Two-electron density-matrix bounds for AsS₂, (7e, 7o)

The model geometry is C2v, with these bond lengths in Å: each As–S 2.05. Angle: S1–As–S2 127°. H is the Coulomb Hamiltonian of 7 electrons in the 7 natural orbitals of a ²A₁ CASSCF/cc-pVDZ solution, with 29 inner orbitals (13 a₁, 3 a₂, 5 b₁, 8 b₂) kept full. This finite model is defined by its integrals in double precision, and its lower bounds say nothing about the continuum.

Orbitals (C2v labels; main atomic weights; outer means beyond the valence shells):
1 (a₁): mixed; S 3p 57%, As 4p 26%
2 (b₂): σ(As–S); S 3p 81%, As 4p 16%
3 (b₂): mixed; S 3p 82%, As 4p 15%
4 (a₁): in-plane π*(As–S); S 3p 73%, As 4p 15%
5 (a₁): σ*(As–S); S 3p 42%, As 4p 32%
6 (b₂): σ*(As–S); As 4p 49%, S 3p 33%
7 (b₁): partly outer

The determinant Φ with occupations |2221000⟩ and unpaired spins up lies at −3029.2112 hartree. E is H's lowest doublet eigenvalue, in millihartree (mEh) from there, and −E will be called the correlation energy. How closely does each positivity condition bound E, and what does it forbid?

Energy bounds are rounded outwards (lower ones down, upper ones up). The gaps and percentages that follow come from the printed numbers, and are rounded down where marked ≥.

⟨H⟩ is linear in the one- and two-electron density matrices (the moments), so its minimum under conditions that every state obeys is a lower bound, here certified in interval arithmetic. The minimizing moments are called the optimum. With annihilators a, occupations n = a†a and their total N, ⟨B†B⟩ ≥ 0 for any linear combination B of monomials aa (D), a†a† (Q) or a†a (G). For aaa (T1) or a†aa (T2), the three-electron terms cancel in ⟨B†B + BB†⟩ ≥ 0. With S_z = S = 1/2, the sum rules are ⟨X(N↑ − 4)⟩ = ⟨X(N↓ − 3)⟩ = ⟨XS₊⟩ = 0 for X = 1 or a†a. They fix 6 ↑↑, 12 ↑↓ and 3 ↓↓ electron pairs, and 3, 12 and 6 hole pairs. The 585 distinct moments fill blocks of these sizes.
operators | A₁ | A₂ | B₁ | B₂
D, Q, ΔS_z = 0 | 19 | 6 | 6 | 18
D, Q, ΔS_z = ±1 | 6 | 3 | 3 | 9
G, ΔS_z = 0 | 38 | 12 | 12 | 36
G, ΔS_z = ±1 | 19 | 6 | 6 | 18
T1, ΔS_z = ±1/2 | 48 | 27 | 24 | 48
T1, ΔS_z = ±3/2 | 10 | 9 | 6 | 10
T2, ΔS_z = ±1/2 | 165 | 81 | 79 | 165
T2, ΔS_z = ±3/2 | 48 | 27 | 24 | 48

H couples Φ by V = 88 mEh to a function with occupations |2112100⟩ that lies Δ = 568 above it, so those two alone reach about Δ/2 − √(V² + Δ²/4) = −13. Full CI (210 ²A₁ functions) gives a state Ψ with the leading weights |2221000⟩ 0.951, |2112100⟩ 0.017, |2211010⟩ 0.011, |0221200⟩ 0.0041, |2021200⟩ 0.0034, |1211110⟩ 0.0026 and occupations 1.984, 1.969, 1.962, 1.015, 0.042, 0.025, 0.003. Ψ proves E ≤ −43.2098 and is numerically exact, so a lower bound's gap to that is its own slack. Among cheaper upper bounds, CISD (50 functions) gives −41.38, CISDT (122 functions) gives −42.98 and CISDTQ (185 functions) gives −43.2075, with excitations counted by orbital occupations.

In the ladder, Pauli caps each spin orbital at one electron. An eigenvalue is the least value of a condition's mean square over B with coefficients of norm 1, and the last column has those below −10⁻⁵ of the next two conditions, at each optimum.
conditions | E ≥ | gap | gap over −E | seconds | eigenvalues
D | −2423 | 2379.7902 | 5508% | 0.4 | Q −2.5, G −8.9
D+Pauli | −1978 | 1934.7902 | 4478% | 0.3 | Q −1.0, G −4.6
DQ | −165.0 | 121.7902 | 282% | 0.4 | G −0.46, T1 −0.21
DG | −53.24 | 10.0302 | 23% | 0.6 | Q −0.023, T1 −0.022
DQG | −48.82 | 5.6102 | 13% | 0.7 | T1 −0.0061, T2 −0.0085
DQG+T1 | −45.41 | 2.2002 | 5.1% | 1.4 | T2 −0.0029
DQG+T2 | −43.3823 | 0.1725 | 0.40% | 6.4 | T1 −0.00001
DQG+T1+T2 | −43.3822 | 0.1724 | 0.40% | 5.4 | –

D alone lets orbital 2 [σ(As–S)] hold 3.37 electrons, and Pauli closes 19% of the D gap.

The D+Pauli optimum violates Q, for example on orbitals 1 [mixed] and 2 [σ(As–S)]. For B = a†₁↑a†₂↑, B†B = (1−n₁↑)(1−n₂↑) = 1 − n₁↑ − n₂↑ + n₁↑n₂↑ has the rounded mean 0.000 in Ψ, but −0.813 in that optimum. In all, Q closes 94% of the D+Pauli gap. Imposing this inequality alone gives E ≥ −1976, or 0.1% of the gain from Q. All of Q on these 2 orbitals gives E ≥ −1683, or 16% of that gain.

The DQ optimum violates G, for example on orbital 7 [partly outer]. For B = a†₇↑a₇↓, B†B = (1−n₇↑)n₇↓ = n₇↓ − n₇↑n₇↓ has the rounded mean 0.000 in Ψ, but −0.077 in that optimum. In all, G closes 95% of the DQ gap. Imposing this inequality alone gives E ≥ −160.9, or 3.5% of the gain from G.

The DG optimum violates Q, for example on orbitals 1 [mixed], 2 [σ(As–S)] and 5 [σ*(As–S)]. Take B₁ = a†₅↑a†₅↓, B₂ = a†₁↑a†₁↓ and B₃ = a†₂↑a†₂↓.
rounded mean of | Ψ | DG
B₁†B₁ = (1−n₅↑)(1−n₅↓) = 1 − n₅↑ − n₅↓ + n₅↑n₅↓ | 0.967 | 0.964
B₂†B₂ = (1−n₁↑)(1−n₁↓) = 1 − n₁↑ − n₁↓ + n₁↑n₁↓ | 0.005 | 0.010
B₃†B₃ = (1−n₂↑)(1−n₂↓) = 1 − n₂↑ − n₂↓ + n₂↑n₂↓ | 0.004 | 0.003
B₁†B₂ = a₅↓a₅↑a†₁↑a†₁↓ = a†₁↑a†₁↓a₅↓a₅↑ | −0.064 | −0.104
B₁†B₃ = a₅↓a₅↑a†₂↑a†₂↓ = a†₂↑a†₂↓a₅↓a₅↑ | −0.058 | −0.078
B₂†B₃ = a₁↓a₁↑a†₂↑a†₂↓ = a†₂↑a†₂↓a₁↓a₁↑ | 0.004 | −0.002
For B = B₁ + 4B₂ + 4B₃, the last column gives ⟨B†B⟩ = 0.964 + 16×0.010 + 16×0.003 − 8×0.104 − 8×0.078 − 32×0.002 = −0.348, against 0.263 in Ψ. In all, Q closes 44% of the DG gap. Imposing this 3×3 block alone gives E ≥ −52.50, or 17% of the gain from Q. All of Q on these 3 orbitals gives E ≥ −52.30, or 21% of that gain.

The DQG optimum violates T1, for example on orbitals 1 [mixed], 2 [σ(As–S)] and 5 [σ*(As–S)]. For B = a₅↓a₂↓a₁↓ (braces are anticommutators), {B†, B} = n₁↓n₂↓n₅↓ + (1−n₁↓)(1−n₂↓)(1−n₅↓) = 1 − n₁↓ − n₂↓ − n₅↓ + n₁↓n₂↓ + n₁↓n₅↓ + n₂↓n₅↓ has the mean 0.001 in Ψ, but −0.003 in that optimum. In all, T1 closes 61% of the DQG gap. Imposing this inequality alone gives E ≥ −48.71, or 3.2% of the gain from T1. All of T1 on these 3 orbitals gives E ≥ −48.67, or 4.4% of that gain.

The DQG optimum violates T2, for example on orbitals 1 [mixed], 2 [σ(As–S)], 3 [mixed], 4 [in-plane π*(As–S)] and 5 [σ*(As–S)]. Take B₁ = a†₃↓a₂↓a₁↑ and B₂ = a†₄↓a₅↓a₁↑.
rounded mean of | Ψ | DQG
{B₁†, B₁} = n₁↑n₂↓(1−n₃↓) + (1−n₁↑)(1−n₂↓)n₃↓ = n₃↓ + n₁↑n₂↓ − n₁↑n₃↓ − n₂↓n₃↓ | 0.0241 | 0.0279
{B₂†, B₂} = n₁↑(1−n₄↓)n₅↓ + (1−n₁↑)n₄↓(1−n₅↓) | 0.0078 | −0.0001
{B₁†, B₂} = [n₁↑ + (1−n₁↑)]a†₂↓a†₄↓a₅↓a₃↓ = a†₂↓a†₄↓a₅↓a₃↓ | −0.0093 | −0.0088
The last column's −0.0001 for B₂ is already impossible, and the cross term makes it worse. For B = B₁ + 3B₂, ⟨B†B + BB†⟩ = 0.0279 − 9×0.0001 − 6×0.0088 = −0.0258, against 0.0385 in Ψ. In all, T2 closes 97% of the DQG gap. Imposing this 2×2 block alone gives E ≥ −48.79, or 0.6% of the gain from T2. All of T2 on these 5 orbitals gives E ≥ −47.57, or 23% of that gain.

The DQG+T1 optimum violates T2, for example on orbitals 4 [in-plane π*(As–S)] and 7 [partly outer]. For B = a†₇↑a₇↓a₄↓, {B†, B} = n₄↓(1−n₇↑)n₇↓ + (1−n₄↓)n₇↑(1−n₇↓) = n₇↑ − n₄↓n₇↑ + n₄↓n₇↓ − n₇↑n₇↓ has the rounded mean 0.0000 in Ψ, but −0.0005 in that optimum. In all, T2 closes 92% of the DQG+T1 gap. Imposing this inequality alone gains next to nothing. All of T2 on these 2 orbitals gains next to nothing.

The optima's moments, here and above, are uncertified. In this selection, n with no arrow counts both spins, and S is an orbital's spin.
rounded mean of | Ψ | DQG+T1+T2 | DQG+T1 | DQG | DQ
n₁ | 1.984 | 1.983 | 1.981 | 1.978 | 1.856
n₂ | 1.969 | 1.968 | 1.962 | 1.959 | 1.691
n₃ | 1.962 | 1.961 | 1.956 | 1.953 | 1.719
n₄ | 1.015 | 1.016 | 1.024 | 1.026 | 1.243
n₅ | 0.042 | 0.043 | 0.045 | 0.048 | 0.210
n₆ | 0.025 | 0.026 | 0.027 | 0.028 | 0.144
n₇ | 0.003 | 0.003 | 0.005 | 0.009 | 0.137
a†₅↑a†₅↓a₁↓a₁↑ | −0.064 | −0.064 | −0.070 | −0.079 | −0.141
a†₅↑a†₅↓a₂↓a₂↑ | −0.058 | −0.059 | −0.061 | −0.064 | −0.182
a†₆↑a†₆↓a₃↓a₃↑ | −0.039 | −0.039 | −0.043 | −0.051 | −0.124
S₂·S₅ | −0.014 | −0.014 | −0.015 | −0.014 | 0.000
S₄·S₆ | −0.006 | −0.006 | −0.007 | −0.007 | −0.017

So −43.3822 ≤ E ≤ −43.2098. CISD provably holds at least 41.38/48.82 ≥ 84.7% of the correlation energy by DQG, and 41.38/43.3822 ≥ 95.3% by DQG+T1+T2.